Free energy of a spin-1 Heisenberg cluster of seven sites

Quantum spins a, b, c, d, e, f, g of size 1 have H = ΣJ S·S′ = a·b + b·d + b·e + b·g − (a·d + a·e + c·g + e·f). With ħ and Boltzmann's constant 1, bound F = −T ln Z at T = 2.

Bounds are rounded outwards (lower ones down, upper ones up), and the gaps between them come from the printed numbers.

There are 3⁷ = 2187 states. With X = S(S + 1) = 2, the means mₙ of Hⁿ over them are m₁ = 0, m₂ = ΣJ²XX′/3 = (4×2² + 4×2²)/3 = 32/3 and, with two triangles, abd and abe, m₃ = (2/3)ΣΠ(JX) − ΣJ³XX′/6 = (2/3)(−2×8) − 0/6 = −32/3. Exact integer traces give the next ones as 2816/9, −21520/27, 372320/27, −4508504/81.

Adding angular momenta, b·(a + d + e + g) ≥ −5, −a·(d + e) ≥ −2, −c·g ≥ −1 and −e·f ≥ −1, so H ≥ −9. Likewise b·(a + d + e + g) ≤ 4, −a·(d + e) ≤ 3, −c·g ≤ 2 and −e·f ≤ 2, so H ≤ 11.

Z/2187 is the mean over the spectrum of φ(x) = exp(−(1/2)x), whose derivatives alternate in sign. A Gauss, Radau or Lobatto rule replaces the spectrum by a few weighted nodes with the same first K moments. It fixes none, one or both of those two ends as nodes, and the others are the roots of an orthogonal polynomial. By Hermite's remainder it overestimates Z if it has a node at −9, and otherwise underestimates it.
K = 2: Radau gives (32/275) φ(−9) + (243/275) φ(32/27) ≈ 10.47 + 0.49, so F ≥ −20.170.
   Radau gives (363/395) φ(−32/33) + (32/395) φ(11) ≈ 1.492 + 0.0003, so F ≤ −16.181.
K = 3: Lobatto gives 0.07825 φ(−9) + 0.8869 φ(96/265) + 0.03481 φ(11) ≈ 7.044 + 0.740 + 0.0001, so F ≥ −19.485.
   Gauss, from the roots of 3x² + 3x − 32, gives 0.4243 φ((−3 − √393)/6) + 0.5757 φ((−3 + √393)/6) ≈ 2.843 + 0.142, so F ≤ −17.567.
K = 4: Radau, from the roots of 552x² − 879x − 4192, gives 0.03502 φ(−9) + 0.5615 φ(−2.072) + 0.4035 φ(3.665) ≈ 3.152 + 1.582 + 0.065, so F ≥ −18.518.
   Radau, from the roots of 1092x² + 2841x − 9952, gives 0.31729 φ(−4.5880) + 0.6717 φ(1.986) + 0.01105 φ(11) ≈ 3.1458 + 0.2488 + 5×10⁻⁵, so F ≤ −17.824.
K = 5: Lobatto, from the roots of 317586x² − 47107x − 2577952, gives 0.027144 φ(−9) + 0.46304 φ(−2.776) + 0.50501 φ(2.924) + 0.0048068 φ(11) ≈ 2.443 + 1.855 + 0.117 + 2×10⁻⁵, so F ≥ −18.351.
   Gauss, from the roots of 954x³ + 1875x² − 26109x − 9824, gives 0.1455 φ(−6.146) + 0.6086 φ(−0.3684) + 0.2459 φ(4.549) ≈ 3.1438 + 0.7317 + 0.0253, so F ≤ −18.102.
K = 6: Radau, from the roots of x³ − 1.7105x² − 21.514x + 17.618, gives 0.017209 φ(−9) + 0.25783 φ(−4.2792) + 0.56972 φ(0.7921) + 0.15524 φ(5.198) ≈ 1.549 + 2.191 + 0.383 + 0.012, so F ≥ −18.220.
   Radau, from the roots of x³ + 3.8957x² − 22.346x − 27.890, gives 0.10864 φ(−6.6313) + 0.5497 φ(−1.097) + 0.3397 φ(3.833) + 0.001961 φ(11) ≈ 2.992 + 0.951 + 0.050 + 8×10⁻⁶, so F ≤ −18.149.

Twenty traces took 4 s. Gaps are relative to −T ln 2187 − F, which is 2.81 at the last row's midpoint, and K = 11 is skipped.
K | F ≥ | F ≤ | gap
6 | −18.220 | −18.149 | 2.5%
7 | −18.203 | −18.183 | 0.71%
8 | −18.1924 | −18.1880 | 0.16%
9 | −18.19122 | −18.19029 | 0.033%
10 | −18.19070 | −18.19051 | 0.0068%
12 | −18.1906281 | −18.1906229 | 0.00019%
13 | −18.19062671 | −18.19062594 | 2.7×10⁻⁵%
For the lower bound at K = 6, the bond-by-bond floor −12 gives −18.288, and the floor −8.92 from a certified diagonalization gives −18.218.

The susceptibility has χT = tr M²e^(−H/T)/Z, with M = ΣSᶻ. The same rules bound that trace, on the spectrum weighted by M², and it is divided by the opposite bound on Z. The mean of M² over all states is ΣX/3 = 14/3, that of M²H is (2/9)ΣJXX′ = 0, and higher powers of H give 1312/27, −736/9, 1504, −1471040/243. With K = 12:
T | F ≥ | F ≤ | χT ≥ | χT ≤
8 | −62.214 | −62.213 | 4.668 | 4.669
4 | −32.176 | −32.175 | 4.721 | 4.722
2 | −18.191 | −18.190 | 5.130 | 5.131
1 | −12.495 | −12.493 | 6.45 | 6.48
1/2 | −10.42 | −10.35 | 7.45 | 8.99